Ground-state bootstrap of a double well coupled to two harmonic modes

On the whole of ℝ³, with ħ = 1, H = 0.5p_x² + 0.5p_y² + 0.125p_z² + V and
  V = 0.5(x² − 1)² + (y − x)² + z² + 0.5x²z².
Bound the ground energy E₀ on both sides.

Bounds, including derived ones, are rounded outwards (lower ones down, upper ones up). Widths, growth factors and percentages come from the printed numbers, and keep two significant digits.

Expanded, V = 0.5x⁴ + 0.5x²z² − 2xy + y² + z² + 0.5. The ground state is invariant under z → −z and (x, y) → (−x, −y). The partial derivatives of V are
  V_x = 2x³ + xz² − 2y
  V_y = −2x + 2y
  V_z = x²z + 2z
Stationarity, ⟨[H, O]⟩ = 0, gives
  O = xp_x: ⟨p_x²⟩ = 2⟨x⁴⟩ + ⟨x²z²⟩ − 2⟨xy⟩
  O = yp_y: ⟨p_y²⟩ = −2⟨xy⟩ + 2⟨y²⟩
  O = zp_z: ⟨p_z²⟩ = 4⟨x²z²⟩ + 8⟨z²⟩
  O = xp_y − yp_x: −2⟨x³y⟩ − ⟨xyz²⟩ − 2⟨x²⟩ + 2⟨xy⟩ + 2⟨y²⟩ = 0
So E₀ = ⟨ε⟩, with ε = 1.5x⁴ + 1.5x²z² − 4xy + 2y² + 2z² + 0.5.

Every state has ⟨O†O⟩ ≥ 0, and the ground state also has ⟨O†[H, O]⟩ ≥ 0, as O cannot lower its energy. For O = ∂_x + W, with a polynomial W, these are ⟨P⟩ ≥ 0 and ⟨N⟩ ≥ 0, where
  P = xV_x + W² − W_x, N = ½V_xx − 2WV_x + 0.5W_x² + 0.5W_y² + 0.125W_z², and likewise in the other variables, with their own ⟨p²⟩ from above as the first term of P.

From below:
  O = ∂_x + 1.1x − 0.8y: P₁ = 2x⁴ + x²z² + 1.21x² − 3.76xy + 0.64y² − 1.1
  O = ∂_y − 0.8x + 1.1y: P₂ = 0.64x² − 3.76xy + 3.21y² − 1.1
  O = ∂_z + 2.7z: P₃ = 4x²z² + 15.29z² − 2.7
  ε − 0.5P₁ − 0.5P₂ − 0.125P₃ = 0.5x⁴ + 0.5x²z² − 0.925x² − 0.24xy + 0.075y² + 0.08875z² + 1.9375
This equals 1.3 + 0.08875z² + 0.5x²z² + Σ vᵀGv, where the positive pivots of G's Gaussian elimination show that it is a sum of squares:
  v = (x², 1), G = [0.5, −0.5625; −0.5625, 0.6375], pivots ≈ 0.50, 0.0047
  v = (y, x), G = [0.075, −0.12; −0.12, 0.2], pivots ≈ 0.075, 0.0080
Hence E₀ ≥ 1.3.

Give weight 1 to x and z and weight 2 to y and each momentum. Both conditions, for all O up to a total weight, and stationarity, for products of two such O, form a semidefinite program in the moments. Its least and greatest ⟨H⟩ bound E₀, and its duals are checked exactly. The width between the bounds is relative to the zero-point energy, E₀ − min V ≈ 1.88.

constraints | free moments | lower | upper | width | seconds
⟨V⟩ with position moments only | 7 | 0 | none | — | 0.07
weight 2, without ⟨O†[H, O]⟩ ≥ 0 | 7 | 1.42 | none | — | 0.08
weight 2 (10 operators) | 7 | 1.42 | 2.08 | 0.35 | 0.1
weight 3 (22 operators) | 21 | 1.860 | 1.99 | 0.069 | 0.2
weight 4 (49 operators) | 39 | 1.87786 | 1.8797 | 9.8×10⁻⁴ | 0.8
weight 5 (91 operators) | 84 | 1.8780767 | 1.878096 | 1.0×10⁻⁵ | 5
weight 6 (168 operators) | 134 | 1.87808181 | 1.87808184 | 1.6×10⁻⁸ | 38

Trial states give E₀ ≤ 2.13 (Hartree product) and E₀ ≤ 1.87808182 (24 oscillator states a variable). The bootstrap's upper bound passes the first at weight 2.

With constraints left out at weight 4, each bound's distance from the opposite end of the best interval, [1.87808181, 1.87808182], grows by the factor in brackets:

restriction | lower | upper
momenta appear in no product | 1.850 (×130) | 2.04 (×100)
no O above weight 2 mixes variables | 1.8715 (×30) | 1.949 (×44)
⟨O†O⟩ only without momenta | 1.39 (×2200) | 1.951 (×45)
no O of weight 4 acts on y | 1.8764 (×7.6) | 1.900 (×14)
no O of weight 4 acts on z | 1.87745 (×2.8) | 1.8818 (×2.3)

The same constraints bound other means. The further columns are uncertified.

mean of | certified at weight 4 | a loose optimum at weight 2, without ⟨O†[H, O]⟩ ≥ 0 | Hartree product state
x² | [0.5346, 0.5390] | 1.07 | 0.35
y² | [0.6446, 0.6492] | 1.12 | 0.35
z² | [0.15800, 0.15817] | 0.18 | 0.16
xy | [0.3463, 0.3509] | 0.85 | 0.00074
y²z² | [0.09903, 0.09971] | not fixed | 0.058
x²z² | [0.07985, 0.08052] | 0 within 10⁻⁴ | 0.057
x⁴ | [0.6923, 0.6982] | 1.14 | 0.34
p_x² | [0.7717, 0.7754] | 0.58 | 0.73

O = x + 0.98y − 0.09x³ − 0.08xz² has zero mean, ⟨O[H, O]⟩ ≤ 0.8507 and ⟨O²⟩ ≥ 1.6233, so E₁ − E₀ ≤ 0.525 (diagonalization gives 0.514). A Gaussian with variances 0.34, 0.35 and 0.16 gives E₀ ≤ 2.131, above the best upper bound by 13% of the zero-point energy. The harmonic approximation min V + ½Σω, with min V ≈ 0 and ω ≈ 0.87, 1.08, 2.61, gives 2.28, which is provably too high.